A few dressed operators in place of all of T1 and T2: 8 electrons in 8 orbitals of the singlet N#C[Si]F with its C–Si bond stretched to 3.90 Å

The singlet CFNSi (SMILES N#C[Si]F), with its C–Si bond stretched from 1.89 to 3.90 Å. It lies in the xy plane. Bond lengths in Å: N–C 1.15. We keep 8 electrons in 8 localized RHF/6-31G orbitals, and freeze the other 28. Filled in the mean field: 1 = sp(N), 2 = sp(C), 3 = πz(N–C), 4 = π(N–C). Empty: 5 = pz(Si), 6 = p(Si), 7 = πz*(N–C), 8 = π*(N–C).

H = Σ h_pq E_pq + ½ Σ (pq|rs)(E_pq E_rs − δ_qr E_ps), where E_pq = a_p†a_q + b_p†b_q, and a and b annihilate up and down electrons. Our bounds are for this finite model, defined by these rounded integrals, with h_pq = h_qp, (pq|rs) = (qp|rs) = (rs|pq) and all others zero. Repulsion integrals under 5 were replaced by their mean field. All energies are in millihartree.
h11 = −3579, h22 = −2819, h33 = −3416, h44 = −3415, h55 = −1075, h66 = −1290, h77 = −3102, h88 = −3102, h12 = 98, h16 = −157, h24 = −1, h26 = −468, h35 = 37, h37 = −246, h46 = −41, h48 = −246, h57 = 5, h68 = −8
(11|11) = 750, (11|22) = 245, (11|33) = 486, (11|44) = 486, (11|55) = 98, (11|66) = 122, (11|77) = 481, (11|88) = 481, (22|22) = 544, (22|33) = 363, (22|44) = 363, (22|55) = 160, (22|66) = 214, (22|77) = 426, (22|88) = 426, (33|33) = 516, (33|44) = 474, (33|55) = 114, (33|66) = 148, (33|77) = 517, (33|88) = 480, (44|44) = 516, (44|55) = 114, (44|66) = 148, (44|77) = 480, (44|88) = 517, (55|55) = 372, (55|66) = 317, (55|77) = 120, (55|88) = 120, (66|66) = 343, (66|77) = 161, (66|88) = 161, (77|77) = 552, (77|88) = 509, (88|88) = 552
(13|13) = 45, (14|14) = 45, (16|16) = 6, (17|17) = 51, (18|18) = 51, (23|23) = 27, (24|24) = 27, (26|26) = 47, (27|27) = 52, (28|28) = 52, (34|34) = 21, (37|37) = 154, (38|38) = 15, (47|47) = 15, (48|48) = 154, (56|56) = 19, (67|67) = 5, (68|68) = 5, (78|78) = 22
(11|12) = −10, (11|16) = 51, (11|26) = 42, (11|35) = −7, (11|37) = 171, (11|46) = 8, (11|48) = 171, (22|12) = −6, (22|26) = 110, (22|37) = −111, (22|48) = −111, (33|12) = −13, (33|16) = 26, (33|26) = 72, (33|35) = −8, (33|37) = 49, (33|46) = 8, (33|48) = 43, (44|12) = −13, (44|16) = 26, (44|26) = 72, (44|35) = −7, (44|37) = 43, (44|46) = 9, (44|48) = 49, (55|12) = 5, (55|16) = −16, (55|26) = −43, (55|37) = −14, (55|48) = −14, (66|16) = −16, (66|26) = −33, (66|37) = −25, (66|48) = −25, (77|12) = −14, (77|16) = 26, (77|26) = 89, (77|35) = −8, (77|37) = 13, (77|46) = 8, (77|48) = 14, (88|12) = −14, (88|16) = 26, (88|26) = 89, (88|35) = −7, (88|37) = 14, (88|46) = 9, (88|48) = 13
(13|17) = 45, (14|18) = 45, (16|26) = 6, (16|37) = 15, (16|48) = 15, (17|23) = 5, (17|27) = −14, (18|24) = 5, (18|28) = −14, (23|27) = −36, (23|36) = 7, (23|67) = −10, (24|28) = −36, (24|46) = 7, (24|68) = −10, (25|56) = −5, (26|37) = −29, (26|48) = −29, (27|36) = −10, (27|67) = 15, (28|46) = −9, (28|68) = 15, (34|78) = 19, (37|48) = 124, (38|47) = 15

Can we bound the energy E of the lowest singlet to within 3 with a few well-chosen sums of cubic operators? The variational 2-RDM (two-electron reduced density matrix) lower bound, or bootstrap, is a semidefinite program. Its unknowns are the one- and two-body moments (expectation values), and it minimizes ⟨H⟩ under conditions that the true state meets. The moments that it finds, the minimizer, need not be those of any state. They can be taken real, and averaged over spin rotations and the changes of orbitals' signs that leave H unchanged. We start with the sum rules ⟨N⟩ = 8, ⟨E_pq N⟩ = 8⟨E_pq⟩ and ⟨S²⟩ = 0, and with ⟨O†O⟩ ≥ 0 for every O that removes two electrons (the P condition), adds two (Q) or moves one (G). The three-index conditions T1 and T2 are large, so we impose them only on a few chosen operators, such as eigenvectors of their matrices at the current minimizer. Each can give a separate inequality, or a row of a small matrix, which covers their combinations too. At each step we try further conditions, shortlist them by their results, and from that list keep the cheapest that meets the target, or else the cheapest that gains at least three quarters as much as the best.

For orbital 1, say, α1 = a1†a1, β1 = b1†b1, α1′ = 1 − α1, n1 = E11, m1 = 2 − n1, S1 is its spin, and z1 projects on zero occupation. A configuration lists the number of electrons in each orbital. The upper bound comes from a truncated configuration-interaction (CI) trial state, here multireference CISD (up to two electrons moved from 22220000, 21220100 or 22110011), at −14893.88. Its main configurations, with their weights rounded down, are 22220000 86.7%, 21220100 3.6%, 22110011 2.0%, 22200002 1.4%, 22020020 1.4%, 20220200 1.1%. We build several such states with the help of full CI, which is affordable here, and pick one with a small error. Full CI also guides the search, by showing how much is left to gain. Numbers are computed in floating point unless they are called proved. Proved bounds are rounded outwards. Unproved energies and gains can be off by 1 in their last digit, as we round them so that they add up. Working uses the printed numbers, an expectation value given without working uses the unrounded moments, and a 0 may be a small number rounded.

Step 1. P, Q and G give −14919.82, which leaves a gap of 25.94. We show a few of the moments, rounded, in units of 10⁻³. We mostly pick ones that differ a lot from the trial state's, or that a test below depends on.
moment | meaning | trial state | minimizer
m2 | holes in sp(C) | 88 | 159
n5 | electrons in pz(Si) | 0 | 52
n6 | electrons in p(Si) | 88 | 179
m3n7 | holes in πz(N–C) times electrons in πz*(N–C) | 102 | 159
n7n8 | electrons in πz*(N–C) times electrons in π*(N–C) | 30 | 86
E62 | an electron from sp(C) to p(Si) | −236 | −194
E73E84 | electrons from πz(N–C) to πz*(N–C) and from π(N–C) to π*(N–C) | −281 | −353
Against the trial state, the minimizer changes the terms of H that move no electrons by +43.2. Among the others, it saves most on moving two electrons from πz(N–C) and π(N–C) to πz*(N–C) and π*(N–C) (−18.1), then an electron from sp(C) to p(Si) (−11.1), then a pair from sp(C) to π*(N–C) (−6.3).
With K = n5 + n6 + n7 + n8 electrons excited, ⟨K(K − 1)⟩/⟨K⟩ would be 1 for double excitations alone. It is 0.97 in the trial state and 2.16 in the minimizer, whose excitations come in larger bunches.

Erdahl's T1 condition is ⟨O†O + OO†⟩ ≥ 0 for any sum O of products of three annihilators. The three-body terms cancel. T2 is like T1, but for products of a creator followed by two annihilators.
We count one eigenvector for each spin multiplet, and mark the quartets with a star. T1's lowest eigenvalues are −29, −29, −25, −21, −20, −20, −19, −18, −17, −14. T2's lowest eigenvalues are −38, −36, −34, −34, −33, −30, −29, −29, −28, −27. The lowest eigenvector of T2 begins 0.36 a7†b8a8 − 0.30 a2†b7a2 + 0.27 a3†b7a3 + 0.27 b3†b7b3 − 0.27 b2†b7b2. These terms carry 44% of its weight, and on their own give ⟨O†O + OO†⟩ = 22, so the small terms are what makes it negative.

To find the numbered tests, we scan thousands of simple three-index inequalities at the minimizer, and pick a few that it breaks, favouring short ones with a large estimated gain.

(1) This tests the spins and occupations of πz(N–C), πz*(N–C) and π*(N–C) with the T2 operators u = a8†a3a7 and v = b8†b3a7, writing (u,v) for ⟨u†v + vu†⟩.
(u,u) = ⟨α3α7α8′ + α3′α7′α8⟩ = ⟨½ n7 − ¼ m3n7 + ¼ m3n8 − ¼ n7n8 + ⅓ S3·S7 − ⅓ S3·S8 − ⅓ S7·S8⟩ = ½(94) − ¼(159) + ¼(61) − ¼(86) + ⅓(−18) − ⅓(14) − ⅓(−9) ≈ −6.7, which is already impossible
(v,v) = ⟨β3α7β8′ + β3′α7′β8⟩ = ⟨½ n7 − ¼ m3n7 + ¼ m3n8 − ¼ n7n8 − ⅓ S3·S7 − ⅓ S3·S8 + ⅓ S7·S8⟩ = ½(94) − ¼(159) + ¼(61) − ¼(86) − ⅓(−18) − ⅓(14) + ⅓(−9) ≈ −0.7, which is already impossible
(u,v) = ⟨a3†b8†b3a8⟩ = ⟨−⅔ S3·S8⟩ = −⅔(14) ≈ −9.3
For O = 2u + v, (O,O) = 4(−6.7) + (−0.7) + 4(−9.3) ≈ −65, which is impossible. The trial state gives 27. Mixing in 65/92 ≈ 71% of the trial state would repair it, so alone it can close at most that much of the gap.

T2′ extends T2 by letting each of its two squares add its own single annihilators, on any of the same orbitals, to O. Three sets in braces give the orbitals for each of O's three factors. Eigenvectors halfway to the trial state are taken at the mean of its moments and the minimizer's. Hastings's perturbative operators are [T, a_p] for empty p and [T†, a_p] for filled p, where T = ½ Σ (pi|qj) E_pi E_qj/(ε_i + ε_j − ε_p − ε_q), over filled i, j and empty p, q, has the double excitations of first-order perturbation theory, and ε is the diagonal of the Fock matrix.
A condition's cost is its number of Lagrange multipliers: one for an equation or inequality, and r(r + 1)/2 for each spin block with r rows, which makes 6304 for P, Q and G. Its gain is the rise in the bound when we add it and solve again.
To search for good orbitals for a type of condition, we estimate the gains of many choices, solve with up to three of the most promising, and list the best. Other candidates may just take the orbitals of a numbered test. In all we solve with 13 conditions, and list 12.
condition | cost | gain
lowest T2 eigenvector | 1 | 1.53
(1) alone | 1 | 0.97
8 lowest T1 eigenvectors as separate inequalities | 8 | 8.05
8 lowest T2 eigenvectors as separate inequalities | 8 | 5.86
16 lowest T1 eigenvectors as separate inequalities | 16 | 8.28
16 lowest T2 eigenvectors as separate inequalities | 16 | 6.75
8 lowest T1 eigenvectors as one matrix | 36 | 8.50
8 lowest T1 eigenvectors halfway to the trial state as one matrix | 36 | 9.30
8 lowest T2 eigenvectors as one matrix | 36 | 6.50
T1 on {7,8}{2,3,4}{2,3,4} | 192 | 4.38
T2′ on the perturbative operators | 276 | 2.37
T2′ on the commutators [H, a_p] | 300 | 2.28
We keep the 8 lowest T1 eigenvectors as separate inequalities, and the gap falls to 17.89.

Step 2.
moment | meaning | trial state | minimizer
n5 | electrons in pz(Si) | 0 | 39
n6 | electrons in p(Si) | 88 | 152
m3n7 | holes in πz(N–C) times electrons in πz*(N–C) | 102 | 135
n7n8 | electrons in πz*(N–C) times electrons in π*(N–C) | 30 | 54
E73E84 | electrons from πz(N–C) to πz*(N–C) and from π(N–C) to π*(N–C) | −281 | −315
⟨K(K − 1)⟩/⟨K⟩ is 1.94, against 0.97 in the trial state.

T1's lowest eigenvalues are −18, −16, −14, −13, −12, −12, −10, −9.4, −9.0, −8.9. T2's lowest eigenvalues are −27, −25, −24, −22, −21, −21, −20, −19, −18, −18. The lowest eigenvector of T2 begins 0.39 b7†b7b3 + 0.30 a3†b3a3 − 0.29 a5†a5b3 + 0.28 a7†a7b3 + 0.25 a3†b2a2. These terms carry 47% of its weight, and on their own give ⟨O†O + OO†⟩ = 98.

(2) This tests the amplitude for moving a pair from πz*(N–C) to π*(N–C) with the T2 operators u = a8†a3a7, v = b8†b3a7 and w = b7†a3b8.
(u,u) = ⟨α3α7α8′ + α3′α7′α8⟩ = ⟨½ n7 − ¼ m3n7 + ¼ m3n8 − ¼ n7n8 + ⅓ S3·S7 − ⅓ S3·S8 − ⅓ S7·S8⟩ = ½(86) − ¼(135) + ¼(49) − ¼(54) + ⅓(−18) − ⅓(12) − ⅓(−8) ≈ 0.7
(v,v) = ⟨β3α7β8′ + β3′α7′β8⟩ = ⟨½ n7 − ¼ m3n7 + ¼ m3n8 − ¼ n7n8 − ⅓ S3·S7 − ⅓ S3·S8 + ⅓ S7·S8⟩ = ½(86) − ¼(135) + ¼(49) − ¼(54) − ⅓(−18) − ⅓(12) + ⅓(−8) ≈ 7.3
(w,w) = ⟨α3β7′β8 + α3′β7β8′⟩ = ⟨½ n8 + ¼ m3n7 − ¼ m3n8 − ¼ n7n8 + ⅓ S3·S7 − ⅓ S3·S8 − ⅓ S7·S8⟩ = ½(86) + ¼(135) − ¼(49) − ¼(54) + ⅓(−18) − ⅓(12) − ⅓(−8) ≈ 44
(u,v) = ⟨a3†b8†b3a8⟩ = ⟨−⅔ S3·S8⟩ = −⅔(12) = −8
(u,w) = ⟨a8†b8†b7a7⟩ = ⟨½ E87²⟩ = ½(21) = 10.5
(v,w) = 0
For O = 4u + 2v − w, (O,O) = 16(0.7) + 4(7.3) + 44 + 16(−8) − 8(10.5) − 4(0) ≈ −128, which is impossible. The trial state gives 102. So alone it can close at most 128/230 ≈ 56% of the gap.

We solve with 11 conditions, and list 10.
condition | cost | gain
lowest T1 eigenvector | 1 | 0.70
lowest T2 eigenvector | 1 | 0.75
(2) alone | 1 | 0.23
8 lowest T1 eigenvectors as separate inequalities | 8 | 1.16
8 lowest T2 eigenvectors as separate inequalities | 8 | 1.21
16 lowest T2 eigenvectors as separate inequalities | 16 | 1.37
8 lowest T1 eigenvectors as one matrix | 36 | 1.35
8 lowest T2 eigenvectors as one matrix | 36 | 1.69
T1 on {1,7}{3,4}{7,8} | 126 | 0.57
8 lowest T1 eigenvectors in one matrix with those kept | 136 | 2.09
We keep the 8 lowest T2 eigenvectors as one matrix, and the gap falls to 16.20.

Step 3.
moment | meaning | trial state | minimizer
m2 | holes in sp(C) | 88 | 137
n6 | electrons in p(Si) | 88 | 165
m3n7 | holes in πz(N–C) times electrons in πz*(N–C) | 102 | 131
m4n8 | holes in π(N–C) times electrons in π*(N–C) | 102 | 132
E62 | an electron from sp(C) to p(Si) | −236 | −232
⟨K(K − 1)⟩/⟨K⟩ is 1.46, against 0.97 in the trial state.

T1's lowest eigenvalues are −13, −10, −9.3, −9.1, −8.0, −7.9, −7.3, −7.2*, −6.7, −6.7. T2's lowest eigenvalues are −16, −16, −15, −15, −14, −14*, −14, −13, −13, −13. The lowest eigenvector of T2 begins 0.29 a1†b2a2 − 0.27 a7†a7b2 + 0.24 b6†b6b2 − 0.21 b2†b6b2 + 0.21 a6†a6b2. These terms carry 30% of its weight, and on their own give ⟨O†O + OO†⟩ = 63.

(3) This tests the amplitude for moving two electrons from πz(N–C) and πz*(N–C) to π(N–C) and π*(N–C) with the T1 operators u = b1a3a7 and v = b1a4a8.
(u,u) = ⟨β1α3α7 + β1′α3′α7′⟩ = ⟨½ n7 + ¼ m1m3 − ¼ m1n7 − ¼ m3n7 − ⅓ S1·S3 − ⅓ S1·S7 + ⅓ S3·S7⟩ = ½(84) + ¼(13) − ¼(35) − ¼(131) − ⅓(1) − ⅓(2) + ⅓(−17) ≈ −2.9, which is already impossible
(v,v) = ⟨β1α4α8 + β1′α4′α8′⟩ = ⟨½ n8 + ¼ m1m4 − ¼ m1n8 − ¼ m4n8 − ⅓ S1·S4 − ⅓ S1·S8 + ⅓ S4·S8⟩ = ½(83) + ¼(19) − ¼(32) − ¼(132) − ⅓(2) − ⅓(2) + ⅓(−17) = −1.75, which is already impossible
(u,v) = ⟨a4†a8†a7a3⟩ = ⟨⅙ E43E87 − ⅙ E83E47⟩ = ⅙(−14) − ⅙(−1) ≈ −2.2
For O = u + v, (O,O) = −2.9 + (−1.75) + 2(−2.2) = −9.05, which is impossible. The trial state gives 7. So alone it can close at most 9.05/16.05 ≈ 56% of the gap.

condition | cost | gain
(3) alone | 1 | 0.52
8 lowest T1 eigenvectors as separate inequalities | 8 | 1.24
8 lowest T2 eigenvectors as separate inequalities | 8 | 1.11
16 lowest T1 eigenvectors as separate inequalities | 16 | 1.44
8 lowest T1 eigenvectors as one matrix | 29 | 1.53
8 lowest T2 eigenvectors as one matrix | 29 | 1.54
8 lowest T2 eigenvectors halfway to the trial state as one matrix | 29 | 1.80
T1 on {1}{3,8}{4,7} | 46 | 0.55
8 lowest T1 eigenvectors in one matrix with those kept | 121 | 2.40
8 lowest T2 eigenvectors in one matrix with those kept | 121 | 2.07
We keep the 8 lowest T2 eigenvectors halfway to the trial state as one matrix, and the gap falls to 14.40.

Step 4.
moment | meaning | trial state | minimizer
m2 | holes in sp(C) | 88 | 158
n6 | electrons in p(Si) | 88 | 188
m1n8 | holes in sp(N) times electrons in π*(N–C) | 7 | 29
m4n8 | holes in π(N–C) times electrons in π*(N–C) | 102 | 127
E62 | an electron from sp(C) to p(Si) | −236 | −241
Against the trial state, the minimizer changes the terms of H that move no electrons by +29.8. Among the others, it saves most on moving an electron from sp(C) to p(Si) (−10.5), then an electron from πz(N–C) to πz*(N–C) (−5.2), then a pair from π(N–C) to π*(N–C) (−5.1).
⟨K(K − 1)⟩/⟨K⟩ is 1.33, against 0.97 in the trial state.

T1's lowest eigenvalues are −13, −11, −10, −9.3, −9.0, −8.6, −8.2*, −7.7, −7.2*, −6.5. T2's lowest eigenvalues are −15, −14, −14, −14, −13, −12*, −12, −12, −11, −11*.

(4) This tests the amplitude for moving two electrons from πz(N–C) and πz*(N–C) to π(N–C) and π*(N–C) with the T1 operators u = b1a4a8, v = b1a3a7 and w = b1a2a6.
(u,u) = ⟨β1α4α8 + β1′α4′α8′⟩ = ⟨½ n8 + ¼ m1m4 − ¼ m1n8 − ¼ m4n8 − ⅓ S1·S4 − ⅓ S1·S8 + ⅓ S4·S8⟩ = ½(79) + ¼(14) − ¼(29) − ¼(127) − ⅓(2) − ⅓(2) + ⅓(−17) = −3, which is already impossible
(v,v) = ⟨β1α3α7 + β1′α3′α7′⟩ = ⟨½ n7 + ¼ m1m3 − ¼ m1n7 − ¼ m3n7 − ⅓ S1·S3 − ⅓ S1·S7 + ⅓ S3·S7⟩ = ½(82) + ¼(13) − ¼(26) − ¼(129) − ⅓(1) − ⅓(2) + ⅓(−18) = −1.5, which is already impossible
(w,w) = ⟨β1α2α6 + β1′α2′α6′⟩ = ⟨½ n6 + ¼ m1m2 − ¼ m1n6 − ¼ m2n6 − ⅓ S1·S2 − ⅓ S1·S6 + ⅓ S2·S6⟩ = ½(188) + ¼(25) − ¼(32) − ¼(200) − ⅓(−1) − ⅓(−9) + ⅓(−62) ≈ 24.9
(u,v) = ⟨a4†a8†a7a3⟩ = ⟨⅙ E43E87 − ⅙ E83E47⟩ = ⅙(−11) − ⅙(−1) ≈ −1.7
(u,w) = ⟨a4†a8†a6a2⟩ = ⟨⅙ E42E86 − ⅙ E82E46⟩ = ⅙(10) − ⅙(−1) ≈ 1.8
(v,w) = ⟨a3†a7†a6a2⟩ = ⟨⅙ E32E76 − ⅙ E72E36⟩ = ⅙(22) − ⅙(−2) = 4
For O = 4u + 3v − w, (O,O) = 16(−3) + 9(−1.5) + 24.9 + 24(−1.7) − 8(1.8) − 6(4) ≈ −116, which is impossible. The trial state gives 76. So alone it can close at most 116/192 ≈ 60% of the gap.

We solve with 11 conditions, and list 10.
condition | cost | gain
(4) alone | 1 | 0.63
8 lowest T1 eigenvectors as separate inequalities | 8 | 0.78
8 lowest T2 eigenvectors as separate inequalities | 8 | 0.67
16 lowest T2 eigenvectors as separate inequalities | 16 | 0.77
8 lowest T1 eigenvectors halfway to the trial state as one matrix | 24 | 1.28
8 lowest T1 eigenvectors as one matrix | 29 | 1.25
8 lowest T2 eigenvectors as one matrix | 29 | 0.94
8 lowest T1 eigenvectors in one matrix with those kept | 121 | 2.05
T1 on {7,8}{1,3,4}{1,3,4} | 192 | 0.69
8 lowest T2 eigenvectors in one matrix with those kept | 256 | 2.12
We keep the 8 lowest T1 eigenvectors in one matrix with those kept, and the gap falls to 12.35.

Step 5. The unit is now 10⁻⁴.
moment | meaning | trial state | minimizer
n5 | electrons in pz(Si) | 1 | 386
n6 | electrons in p(Si) | 880 | 1580
m4n8 | holes in π(N–C) times electrons in π*(N–C) | 1018 | 1271
S4·S7 | spin correlation of π(N–C) and πz*(N–C) | 48 | 90
E62 | an electron from sp(C) to p(Si) | −2361 | −2292
⟨K(K − 1)⟩/⟨K⟩ is 1.39, against 0.97 in the trial state.

T1's lowest eigenvalues are −100, −95, −86, −76, −75, −74, −70, −66*, −57, −56. T2's lowest eigenvalues are −141, −133, −130, −126, −122, −116, −114, −114, −108, −105*. The lowest eigenvector of T2 begins 0.24 b7†b8b3 + 0.22 b8†b8b4 + 0.20 a8†a8b4 + 0.20 b7†b5b2 − 0.20 a5†a5b4 + 0.20 a7†a7b4. These terms carry 27% of its weight, and on their own give ⟨O†O + OO†⟩ = 157.

(5) This tests the amplitude for moving a pair from πz*(N–C) to π*(N–C) with the T2 operators u = E74a8, v = E84a7 and w = E87a4.
(u,u) = ⟨n8 + ½ m4n7 − ½ m4n8 − ½ n7n8 − 2 S4·S7⟩ = −23, which is already impossible
(v,v) = ⟨n7 − ½ m4n7 + ½ m4n8 − ½ n7n8 − 2 S4·S8⟩ = 1358
(w,w) = ⟨n7 − ½ m4n7 + ½ m4n8 − ½ n7n8 − 2 S7·S8⟩ = 1144
(u,v) = ⟨−½ E87²⟩ = −97
(u,w) = ⟨−½ E87²⟩ = −97
(v,w) = ⟨−½ n7 + ¼ m4n7 − ¼ m4n8 + ¼ n7n8 − S4·S7 + S4·S8 + S7·S8⟩ = −826
For O = 4u + v + w, (O,O) = 16(−23) + 1358 + 1144 + 8(−97) + 8(−97) + 2(−826) = −1070, which is impossible. The trial state gives 1937.

We solve with 11 conditions, and list 10.
condition | cost | gain
lowest T2 eigenvector | 1 | 0.33
(5) with any coefficients | 6 | 0.05
8 lowest T1 eigenvectors as separate inequalities | 8 | 0.62
8 lowest T2 eigenvectors as separate inequalities | 8 | 0.62
8 lowest T1 eigenvectors halfway to the trial state as one matrix | 24 | 0.61
8 lowest T1 eigenvectors as one matrix | 29 | 0.66
8 lowest T2 eigenvectors as one matrix | 36 | 0.89
T1 on {3}{1,3,4}{3,7,8} | 88 | 0.14
8 lowest T1 eigenvectors in one matrix with those kept | 256 | 1.11
8 lowest T2 eigenvectors in one matrix with those kept | 277 | 2.06
We keep the 8 lowest T2 eigenvectors in one matrix with those kept, and the gap falls to 10.29.

Step 6.
moment | meaning | trial state | minimizer
n5 | electrons in pz(Si) | 1 | 279
n6 | electrons in p(Si) | 880 | 1505
z1 | sp(N) empty | 25 | 63
S1·S6 | spin correlation of sp(N) and p(Si) | −34 | −58
E62 | an electron from sp(C) to p(Si) | −2361 | −2440
⟨K(K − 1)⟩/⟨K⟩ is 1.23, against 0.97 in the trial state.

T1's lowest eigenvalues are −65, −58, −58, −47, −42, −39, −35, −34, −30, −28. T2's lowest eigenvalues are −89, −83, −80, −79, −74, −73, −70, −70, −69*, −64. The lowest eigenvector of T2 begins 0.42 a7†b7a7 − 0.23 a2†b7a2 − 0.23 a7†b8a4 + 0.21 a2†a7b2 − 0.19 a7†a6b2. These terms carry 36% of its weight, and on their own give ⟨O†O + OO†⟩ = 545.

(6) This tests the amplitude for moving an electron from sp(C) to p(Si) with the T2 operators u = b1†a1a6 and v = b1†a1a2.
(u,u) = ⟨α1β1′α6 + α1′β1α6′⟩ = ⟨½ m1 − z1 + ⅔ S1·S6⟩ = ½(197) − 63 + ⅔(−58) ≈ −3.2, which is already impossible
(v,v) = ⟨α1β1′α2 + α1′β1α2′⟩ = ⟨½ m1 − z1 + ⅔ S1·S2⟩ = ½(197) − 63 + ⅔(−13) ≈ 26.8
(u,v) = ⟨−a6†a2α1′ + a6†a2β1′⟩ = ⟨⅙ E62m1 − ⅓ E61E12⟩ = ⅙(9) − ⅓(−81) = 28.5
For O = 2u − v, (O,O) = 4(−3.2) + 26.8 − 4(28.5) = −100, which is impossible. The trial state gives 20.7. So alone it can close at most 100/120.7 ≈ 83% of the gap.

We solve with 11 conditions, and list 10.
condition | cost | gain
lowest T1 eigenvector | 1 | 0.23
(6) alone | 1 | 0.03
8 lowest T1 eigenvectors as separate inequalities | 8 | 0.30
8 lowest T2 eigenvectors as separate inequalities | 8 | 0.34
8 lowest T1 eigenvectors as one matrix | 36 | 0.35
8 lowest T2 eigenvectors as one matrix | 36 | 0.43
16 lowest T2 eigenvectors as one matrix | 108 | 0.69
T2 on {7,8}†{4,8}{7,8} | 126 | 0.03
8 lowest T1 eigenvectors in one matrix with those kept | 277 | 0.65
8 lowest T2 eigenvectors in one matrix with those kept | 497 | 0.98
We keep the 8 lowest T2 eigenvectors in one matrix with those kept, and the gap falls to 9.31.

We stop here, at our limit of six steps.

These six additions cost 968, and fall short of the target. Leaving out each addition in turn would lose 0.00, 0.00, 0.00, 2.29, 0.00 and 0.98. For comparison, P, Q and G would leave 10.86 with all of T1 at a cost of 15792, or 3.03 with all of T2′ at a cost of 164856.

For the conditions that we kept, the Lagrange multipliers write H as a constant plus terms with nonnegative expectation values (a sum-of-squares certificate, too long to print). Rounding them and the trial state, checking in exact arithmetic and rounding the result outwards proves −14903.20 ≤ E ≤ −14893.87.
Evaluating the certificate in the trial state shows where the remaining gap is, rounded so as to add up: 0.56 in P, 1.12 in Q, 3.74 in G, 1.70 in step 4's addition, 0.08 in step 5's addition and 2.11 in step 6's addition. The other conditions have under 0.01 each. Full CI gives −14895.64, so 1.76 of the gap is the trial state's own error.